From DQ towards DQG, one inequality at a time: HNC⁺ with C–N at 1.9 Å, (7e, 7o)

The model geometry is linear, with these bond lengths in Å: C–N 1.14; N–H 1.03. From there C–N is set to 1.9 Å, the pieces moving rigidly. H is the Coulomb Hamiltonian of 7 electrons in the 7 natural orbitals of a ²B₁ CASSCF/def2-SVP solution, with 3 inner orbitals (3 a₁) kept full. This finite model is defined by its integrals in double precision, and its lower bounds say nothing about the continuum.

Orbitals (C2v labels; main atomic weights):
1 (a₁): σ(C–N); C 2s 49%, N 2p 28%
2 (a₁): σ*(C–N); C 2s 49%, C 2p 18%, N 2p 16%
3 (b₂): π(C–N); N 2p 57%, C 2p 43%
4 (b₁): N 2pπ
5 (b₂): π*(C–N); C 2p 57%, N 2p 43%
6 (a₁): σ*(C–N); C 2p 72%, N 2p 11%
7 (b₁): C 2pπ

The determinant Φ with occupations |2221000⟩ and unpaired spins up lies at −92.0833 hartree. E is H's lowest doublet eigenvalue, in millihartree (mEh) from there, and −E will be called the correlation energy. Starting from the DQ lower bound, how much does each short violated inequality of type G buy?

Energy bounds are rounded outwards (lower ones down, upper ones up). The gaps and percentages that follow come from the printed numbers.

⟨H⟩ is linear in the one- and two-electron density matrices (the moments), so its minimum under conditions that every state obeys is a lower bound, here certified in interval arithmetic. The minimizing moments are called the optimum. With annihilators a, occupations n = a†a and their total N, ⟨B†B⟩ ≥ 0 for any linear combination B of monomials aa (D), a†a† (Q) or a†a (G). With S_z = S = 1/2, the sum rules are ⟨X(N↑ − 4)⟩ = ⟨X(N↓ − 3)⟩ = ⟨XS₊⟩ = 0 for X = 1 or a†a.

Full CI (196 ²B₁ functions) gives a state Ψ with the leading weights |2221000⟩ 0.633, |2201200⟩ 0.152, |2211100⟩ 0.111, |2111110⟩ 0.015, |2021002⟩ 0.010, |2121010⟩ 0.0087 and occupations 1.956, 1.893, 1.514, 0.991, 0.489, 0.085, 0.073. Another doublet lies only about 13 mEh higher, so an optimum may resemble a mixture of states more than Ψ. Ψ proves E ≤ −213.0 and is numerically exact, so a lower bound's gap to that is its own slack. DQ gives E ≥ −1750.3, a gap of 722% of the correlation energy, and DQG gives E ≥ −253.1 (19%, in 0.4 s). Each step below finds a few monomials that expose a violation in the last optimum, imposes the condition on all their combinations (a small block of its matrix), and minimizes again. Progress is given as a share of the way from DQ to DQG. Moments are uncertified, and those of the DQ optimum include the occupations 1.252, 1.084, 1.012, 1.009, 0.968, 0.723, 0.952.

Step 1. The optimum violates G on orbitals 4 [N 2pπ] and 7 [C 2pπ]. For B = a†₄↑a₇↓, B†B = (1−n₄↑)n₇↓ = n₇↓ − n₄↑n₇↓ has the mean 0.003 in Ψ, but −0.830 in that optimum. Then E ≥ −1745.3, up by 5.0, and 0.3% of the way.

Step 2. The optimum violates G on orbitals 4 [N 2pπ] and 7 [C 2pπ]. For B = a†₄↓a₇↓, B†B = (1−n₄↓)n₇↓ = n₇↓ − n₄↓n₇↓ has the mean 0.028 in Ψ, but −0.434 in that optimum. Then E ≥ −1740.5, up by 4.8, and 0.7% of the way.

Step 3. The optimum violates G on orbitals 4 [N 2pπ] and 7 [C 2pπ]. For B = a†₇↑a₄↓, B†B = n₄↓(1−n₇↑) = n₄↓ − n₄↓n₇↑ has the mean 0.085 in Ψ, but −0.434 in that optimum. Then E ≥ −1739.6, up by 0.9, and 0.7% of the way.

Step 4. The optimum violates G on orbitals 3 [π(C–N)], 4 [N 2pπ], 5 [π*(C–N)] and 7 [C 2pπ]. Take B₁ = a†₄↓a₇↓ and B₂ = a†₃↑a₅↑.
rounded mean of | Ψ | after step 3
B₁†B₁ = (1−n₄↓)n₇↓ = n₇↓ − n₄↓n₇↓ | 0.028 | 0.000
B₂†B₂ = (1−n₃↑)n₅↑ = n₅↑ − n₃↑n₅↑ | 0.192 | −0.093
B₁†B₂ = a†₇↓a₄↓a†₃↑a₅↑ = −a†₃↑a†₇↓a₅↑a₄↓ | 0.001 | 0.361
The last column's −0.093 for B₂ is already impossible, and the cross term makes it worse. For B = B₁ − B₂, ⟨B†B⟩ = 0.000 − 0.093 − 2×0.361 = −0.815, against 0.218 in Ψ. Then E ≥ −1737.9, up by 1.7, and 0.8% of the way.

Step 5. The optimum violates G on orbitals 1 [σ(C–N)] and 2 [σ*(C–N)]. Take B₁ = a†₁↑a₂↑ and B₂ = a†₂↓a₁↓.
rounded mean of | Ψ | after step 4
B₁†B₁ = (1−n₁↑)n₂↑ = n₂↑ − n₁↑n₂↑ | 0.019 | −0.063
B₂†B₂ = n₁↓(1−n₂↓) = n₁↓ − n₁↓n₂↓ | 0.057 | −0.110
B₁†B₂ = a†₂↑a₁↑a†₂↓a₁↓ = a†₂↑a†₂↓a₁↓a₁↑ | 0.014 | −0.330
The last column's −0.110 for B₂ is already impossible, and the cross term makes it worse. For B = B₁ + B₂, ⟨B†B⟩ = −0.063 − 0.110 − 2×0.330 = −0.833, against 0.104 in Ψ. Then E ≥ −1730.2, up by 7.7, and 1.3% of the way.

Step 6. The optimum violates G on orbitals 3 [π(C–N)] and 5 [π*(C–N)]. For B = a†₃↓a₅↓, B†B = (1−n₃↓)n₅↓ = n₅↓ − n₃↓n₅↓ has the mean 0.205 in Ψ, but −0.343 in that optimum. Then E ≥ −1729.0, up by 1.2, and 1.4% of the way.

Step 7. The optimum violates G on orbitals 1 [σ(C–N)], 2 [σ*(C–N)], 4 [N 2pπ] and 7 [C 2pπ]. Take B₁ = a†₄↑a₇↓ and B₂ = a†₁↑a₂↓.
rounded mean of | Ψ | after step 6
B₁†B₁ = (1−n₄↑)n₇↓ = n₇↓ − n₄↑n₇↓ | 0.003 | 0.000
B₂†B₂ = (1−n₁↑)n₂↓ = n₂↓ − n₁↑n₂↓ | 0.012 | −0.081
B₁†B₂ = a†₇↓a₄↑a†₁↑a₂↓ = a†₁↑a†₇↓a₄↑a₂↓ | 0.000 | −0.229
The last column's −0.081 for B₂ is already impossible, and the cross term makes it worse. For B = B₁ + B₂, ⟨B†B⟩ = 0.000 − 0.081 − 2×0.229 = −0.539, against 0.015 in Ψ. Then E ≥ −1726.8, up by 2.2, and 1.6% of the way.

Step 8. The optimum violates G on orbitals 3 [π(C–N)], 4 [N 2pπ], 5 [π*(C–N)] and 7 [C 2pπ]. Take B₁ = a†₃↓a₅↓ and B₂ = a†₄↑a₇↑.
rounded mean of | Ψ | after step 7
B₁†B₁ = (1−n₃↓)n₅↓ = n₅↓ − n₃↓n₅↓ | 0.205 | 0.000
B₂†B₂ = (1−n₄↑)n₇↑ = n₇↑ − n₄↑n₇↑ | 0.014 | −0.076
B₁†B₂ = a†₅↓a₃↓a†₄↑a₇↑ = −a†₄↑a†₅↓a₇↑a₃↓ | −0.023 | 0.250
The last column's −0.076 for B₂ is already impossible, and the cross term makes it worse. For B = B₁ − B₂, ⟨B†B⟩ = 0.000 − 0.076 − 2×0.250 = −0.576, against 0.265 in Ψ. Then E ≥ −1725.8, up by 1.0, and 1.6% of the way.

Step 9. The optimum violates G on orbitals 3 [π(C–N)] and 5 [π*(C–N)]. Take B₁ = a†₅↑a₃↑ and B₂ = a†₃↓a₅↓.
rounded mean of | Ψ | after step 8
B₁†B₁ = n₃↑(1−n₅↑) = n₃↑ − n₃↑n₅↑ | 0.717 | 0.187
B₂†B₂ = (1−n₃↓)n₅↓ = n₅↓ − n₃↓n₅↓ | 0.205 | 0.035
B₁†B₂ = a†₃↑a₅↑a†₃↓a₅↓ = a†₃↑a†₃↓a₅↓a₅↑ | −0.334 | −0.349
In the last column the cross term's size exceeds the Cauchy–Schwarz limit √(0.187×0.035) = 0.081. For B = B₁ + B₂, ⟨B†B⟩ = 0.187 + 0.035 − 2×0.349 = −0.476, against 0.254 in Ψ. Then E ≥ −1725.1, up by 0.7, and 1.7% of the way.

Step 10. The optimum violates G on orbitals 2 [σ*(C–N)], 4 [N 2pπ] and 6 [σ*(C–N)]. Take B₁ = a†₄↑a₂↓ and B₂ = a†₄↑a₆↓.
rounded mean of | Ψ | after step 9
B₁†B₁ = n₂↓(1−n₄↑) = n₂↓ − n₂↓n₄↑ | 0.087 | 0.187
B₂†B₂ = (1−n₄↑)n₆↓ = n₆↓ − n₄↑n₆↓ | 0.004 | −0.037
B₁†B₂ = (1 − n₄↑)a†₂↓a₆↓ | −0.001 | −0.254
The last column's −0.037 for B₂ is already impossible, and the cross term makes it worse. For B = B₁ + B₂, ⟨B†B⟩ = 0.187 − 0.037 − 2×0.254 = −0.358, against 0.089 in Ψ. Then E ≥ −1724.2, up by 0.9, and 1.7% of the way.

Some later steps, taken in the same way:
step | type | the block's lowest eigenvalue | E ≥ | of the way | gap over −E
15 | G | −0.28 | −1715.1 | 2.4% | 705%
20 | G | −0.13 | −1710.8 | 2.6% | 703%
30 | G | −0.15 | −1699.0 | 3.4% | 698%
40 | G | −0.14 | −1688.9 | 4.1% | 693%

At step 10, withdrawing the block of step 1, 2, 3, 4, 5, 6, 7, 8, 9 or 10 would cost under 0.1, under 0.1, 0.9, 1.1, 6.1, under 0.1, 2.7, 1.3, 0.3 or 0.9 mEh. After step 40, the whole matrix still has an eigenvalue of −1.8 in G.